Do 5pπ and 6hπ cross in BeLi⁶⁺?

An electron in ℝ³ has H = −½Δ − 4/r_A − 3/r_B in atomic units, with A and B fixed R apart. In ξ = (r_A+r_B)/R and η = (r_B−r_A)/R, the level 5pπ has axial angular momentum m = 1, 3 nodes in ξ and no node in η, and 6hπ has m = 1, no node in ξ and 4 nodes in η (the names are those of the united atom). Are their energies E(R) ever equal?

Bounds are rounded outwards (lower ones down, upper ones up). The column "apart by at least" and the percentage come from the printed bounds.

5pπ starts from charge 7's 5p as −49/50 + 0.3136R². At large R, 5pπ becomes A's n = 5 parabolic state with n₁ = 3, n₂ = 0, at −8/25. There it is about −8/25 − 3/R + 135/(8R²).
6hπ starts from charge 7's 6h as −49/72 − 0.003807R². 2pπ, 3dπ, 4fπ, 5gπ and 6hπ never cross, so at large R they end at −2 (n = 2 on A), −9/8 (n = 2 on B), −8/9 (n = 3 on A), −1/2 (n = 3 on B) and −1/2 (n = 4 on A) (in a tie B's state is lower, as it feels the larger neighbour), 6hπ with parabolic numbers n₁ = 0, n₂ = 2. There it is about −1/2 − 3/R − 9/R².
These series put 5pπ lower at small R and 6hπ lower at large R.

With E = −2p²/R², 2r_Ar_B(H−E) is the sum of X = −∂(ξ²−1)∂ + 1/(ξ²−1) + p²(ξ²−1) − 7Rξ on ξ > 1 and Y = −∂(1−η²)∂ + 1/(1−η²) + p²(1−η²) − Rη on |η| < 1. 5pπ pairs X's fourth eigenvalue α with Y's lowest β, and 6hπ the lowest with the fifth. As α + β grows with p and vanishes at the level, a level is above a trial energy exactly when its α + β > 0 there. On Laguerre and Legendre series, X and Y are diagonal plus a sum of squares. Dropping the squares beyond a cut gives exact floors under α and β, and zeroing the coefficients beyond it gives ceilings.
At R = 2 and p = 1.2, 5pπ has α ≤ −4 and β ≤ 3, so α + β ≤ −1; 6hπ has α ≥ −29.8 and β ≥ 30.7, so α + β ≥ 0.9. So 5pπ < −2(1.2/2)² < 6hπ.
At R = 3.5 and p = 2.1, 5pπ has α ≥ −2.4 and β ≥ 4.5, so α + β ≥ 2.1; 6hπ has α ≤ −32.8 and β ≤ 32.4, so α + β ≤ −0.4. So 6hπ < −2(2.1/3.5)² < 5pπ.
Hence they cross between 2 and 3.5. At 3.5, cuts at N Laguerre and L Legendre terms give:
N | L | 6hπ | 5pπ | apart by at least | time
5 | 6 | [−0.783, −0.731] | [−0.696, −0.676] | 0.035 | 7 ms
6 | 8 | [−0.7335, −0.7333] | [−0.6775, −0.6774] | 0.0558 | 6 ms

Bisecting [2, 3.5], with cuts that enclose each level to 1/30 of their difference before rounding:
R | 5pπ | 6hπ | lower | N, L (each the larger of the two levels')
3 | [−0.705, −0.704] | [−0.719, −0.718] | 6hπ | 6, 8
2.5 | [−0.736, −0.735] | [−0.707, −0.705] | 5pπ | 6, 7
2.8 | [−0.7163, −0.7161] | [−0.7131, −0.7129] | 5pπ | 6, 8
2.9 | [−0.7102, −0.7101] | [−0.7156, −0.7155] | 6hπ | 6, 8
2.85 | [−0.7132, −0.7131] | [−0.7143, −0.7142] | 6hπ | 6, 8
2.82 | [−0.7150, −0.7149] | [−0.7136, −0.7134] | 5pπ | 6, 8
2.84 | [−0.71375, −0.71374] | [−0.71399, −0.71398] | 6hπ | 7, 9
2.83 | [−0.71436, −0.71434] | [−0.71374, −0.71373] | 5pπ | 6, 9
2.835 | [−0.71405, −0.71404] | [−0.71387, −0.71385] | 5pπ | 7, 9
A crossing lies in [2.835, 2.84], a range of 0.18%. The product RE falls as R grows, by the virial theorem, so the energy there is between 2.84×(−0.71375)/2.835 ≥ −0.7151 and 2.835×(−0.71404)/2.84 ≤ −0.7127, using long cuts for 5pπ's floor at 2.84 and its ceiling at 2.835.

There, uncertified, 5pπ has kinetic energy 0.541, ⟨ξ⟩ = 2.81 and ⟨η⟩ = 0.33 in its eigenfunctions of X and Y, and 6hπ has 0.786, 3.16 and −0.02, so the slopes differ by 0.245/2.84 ≈ 0.086. Both have m = 1, yet the non-crossing rule fails, because α is a further conserved quantity: about −3.75 for 5pπ and −31.5 for 6hπ.

Since RE falls, on a stretch [x, y] the difference 5pπ − 6hπ is at least (y × 5pπ's floor at y − x × 6hπ's ceiling at x)/y:
on [5.7, 8], (5.7×0.82 − 8×0.55)/8 ≥ 0.0342;
on [4.71, 5.7], (4.71×0.78 − 5.7×0.6)/5.7 ≥ 0.0445;
on [4.12, 4.71], (4.12×0.75 − 4.71×0.63)/4.71 ≥ 0.0260;
on [3.74, 4.12], (3.74×0.74 − 4.12×0.65)/4.12 ≥ 0.0217;
on [3.5, 3.74], (3.5×0.733 − 3.74×0.666)/3.74 ≥ 0.0199.
That excludes a crossing from 3.5 to 8.